Energy bounds for the spin-1 XX chain with bonds from the substitution A → AAB, B → ABA

An infinite chain has spins Sₙ of length 1 (ħ = 1). A bond of type A adds SˣₙSˣₙ₊₁ + SʸₙSʸₙ₊₁ to H, and one of type B adds 0.25 (SˣₙSˣₙ₊₁ + SʸₙSʸₙ₊₁). The letters are those of the infinite word that A → AAB, B → ABA generates. Bound the ground-state energy per site, e.

Bounds are rounded outwards (lower ones down, upper ones up). Gaps come from the printed bounds.

The word begins AABAABABAAABAABABAAABABA. The letter counts transform by [[2, 2], [1, 1]], with leading eigenvalue 3, so A and B have frequencies 2/3 and 1/3. Counting longer words in the substituted ones gives theirs likewise. Share each term equally among the windows of three spins that hold it. H is the sum of the windows' operators, so e is at least the mean of their lowest levels.

bonds | frequency | operator | lowest level
AA | 1/3 | 0.5 (Sˣ₁Sˣ₂ + Sʸ₁Sʸ₂) + 0.5 (Sˣ₂Sˣ₃ + Sʸ₂Sʸ₃) | −√6/2 ≈ −1.2247
AB | 1/3 | 0.5 (Sˣ₁Sˣ₂ + Sʸ₁Sʸ₂) + 0.125 (Sˣ₂Sˣ₃ + Sʸ₂Sʸ₃) | −0.7871
BA | 1/3 | 0.125 (Sˣ₁Sˣ₂ + Sʸ₁Sʸ₂) + 0.5 (Sˣ₂Sˣ₃ + Sʸ₂Sʸ₃) | −0.7871

So e ≥ −0.9330.

On four spins equal shares give −0.9154. Shares may depend on the word, if they still add up along the chain. These optimized and rounded ones do better:

bonds | frequency | operator | lowest level
AAA | 1/9 | 0.3 (Sˣ₁Sˣ₂ + Sʸ₁Sʸ₂) + 0.4 (Sˣ₂Sˣ₃ + Sʸ₂Sʸ₃) + 0.3 (Sˣ₃Sˣ₄ + Sʸ₃Sʸ₄) | −1.18157
AAB | 2/9 | 0.3 (Sˣ₁Sˣ₂ + Sʸ₁Sʸ₂) + 0.7 (Sˣ₂Sˣ₃ + Sʸ₂Sʸ₃) + 0.15 (Sˣ₃Sˣ₄ + Sʸ₃Sʸ₄) | −1.36214
ABA | 1/3 | 0 | 0
BAA | 2/9 | 0.1 (Sˣ₁Sˣ₂ + Sʸ₁Sʸ₂) + 0.7 (Sˣ₂Sˣ₃ + Sʸ₂Sʸ₃) + 0.3 (Sˣ₃Sˣ₄ + Sʸ₃Sʸ₄) | −1.30967
BAB | 1/9 | 0.1 (Sˣ₁Sˣ₂ + Sʸ₁Sʸ₂) + Sˣ₂Sˣ₃ + Sʸ₂Sʸ₃ + 0.15 (Sˣ₃Sˣ₄ + Sʸ₃Sʸ₄) | −1.54422

So e ≥ −0.8967.

On five spins equal shares give −0.9010. These optimized and rounded ones do better:

bonds | frequency | operator | lowest level
AAAB | 1/9 | 0.34 (Sˣ₁Sˣ₂ + Sʸ₁Sʸ₂) + 0.5 (Sˣ₂Sˣ₃ + Sʸ₂Sʸ₃) + 0.62 (Sˣ₃Sˣ₄ + Sʸ₃Sʸ₄) + 0.11 (Sˣ₄Sˣ₅ + Sʸ₄Sʸ₅) | −1.8225
AABA | 2/9 | 0.02 (Sˣ₂Sˣ₃ + Sʸ₂Sʸ₃) + 0.02 (Sˣ₃Sˣ₄ + Sʸ₃Sʸ₄) + 0.02 (Sˣ₄Sˣ₅ + Sʸ₄Sʸ₅) | −0.0715
ABAA | 2/9 | 0.02 (Sˣ₁Sˣ₂ + Sʸ₁Sʸ₂) + 0.02 (Sˣ₃Sˣ₄ + Sʸ₃Sʸ₄) | −√2/25 ≈ −0.0566
ABAB | 1/9 | 0.02 (Sˣ₁Sˣ₂ + Sʸ₁Sʸ₂) + 0.06 (Sˣ₂Sˣ₃ + Sʸ₂Sʸ₃) + 0.48 (Sˣ₃Sˣ₄ + Sʸ₃Sʸ₄) + 0.05 (Sˣ₄Sˣ₅ + Sʸ₄Sʸ₅) | −0.7537
BAAA | 1/9 | 0.12 (Sˣ₁Sˣ₂ + Sʸ₁Sʸ₂) + 0.62 (Sˣ₂Sˣ₃ + Sʸ₂Sʸ₃) + 0.5 (Sˣ₃Sˣ₄ + Sʸ₃Sʸ₄) + 0.34 (Sˣ₄Sˣ₅ + Sʸ₄Sʸ₅) | −1.8332
BAAB | 1/9 | 0.12 (Sˣ₁Sˣ₂ + Sʸ₁Sʸ₂) + 0.96 (Sˣ₂Sˣ₃ + Sʸ₂Sʸ₃) + 0.96 (Sˣ₃Sˣ₄ + Sʸ₃Sʸ₄) + 0.11 (Sˣ₄Sˣ₅ + Sʸ₄Sʸ₅) | −2.5097
BABA | 1/9 | 0.06 (Sˣ₁Sˣ₂ + Sʸ₁Sʸ₂) + 0.48 (Sˣ₂Sˣ₃ + Sʸ₂Sʸ₃) + 0.08 (Sˣ₃Sˣ₄ + Sʸ₃Sʸ₄) + 0.02 (Sˣ₄Sˣ₅ + Sʸ₄Sʸ₅) | −0.7782

So e ≥ −0.8838.

From above, cut the chain into blocks in symmetrized ground states, so that cut bonds average to zero. For example, open blocks have ground energies −1.414 for A, −0.354 for B, −3.575 for AAA, −2.660 for AAB, −2.904 for ABA and −1.789 for BAB. Optimized cuts give e ≤ −0.641 for blocks of up to 2 spins, −0.826 for 4, −0.841 for 6, −0.844 for 8 and −0.849 for 10. With up to six, the main blocks are ABAAA (30% of the spins), AABAA (22%) and AABA (18%). After 6 substitutions A and B become blocks of 729 and 729 spins that tile the chain with the frequencies of A and B. On them, matrix-product states of bond dimension 16 have energies of at most −627.45 and −628.36, so the mean energy over the mean length gives e ≤ −0.861.

In the optimized lower bounds below, each window may pass to the next any operator on their common spins, which can beat the shares printed above. A gap is the distance to −0.861, as a fraction of |e| ≈ 0.861.

spins | words | equal shares | gap | optimized | gap | time
3 | 3 | −0.9330 | 8.4% | −0.922 | 7.1% | 0.3 s
4 | 5 | −0.9154 | 6.3% | −0.893 | 3.7% | 0.7 s
5 | 7 | −0.9010 | 4.6% | −0.879 | 2.1% | 8 s

Hence −0.879 ≤ e ≤ −0.861. The lower bound comes from the optimized windows of five spins in this table, by a separate certificate that is not printed.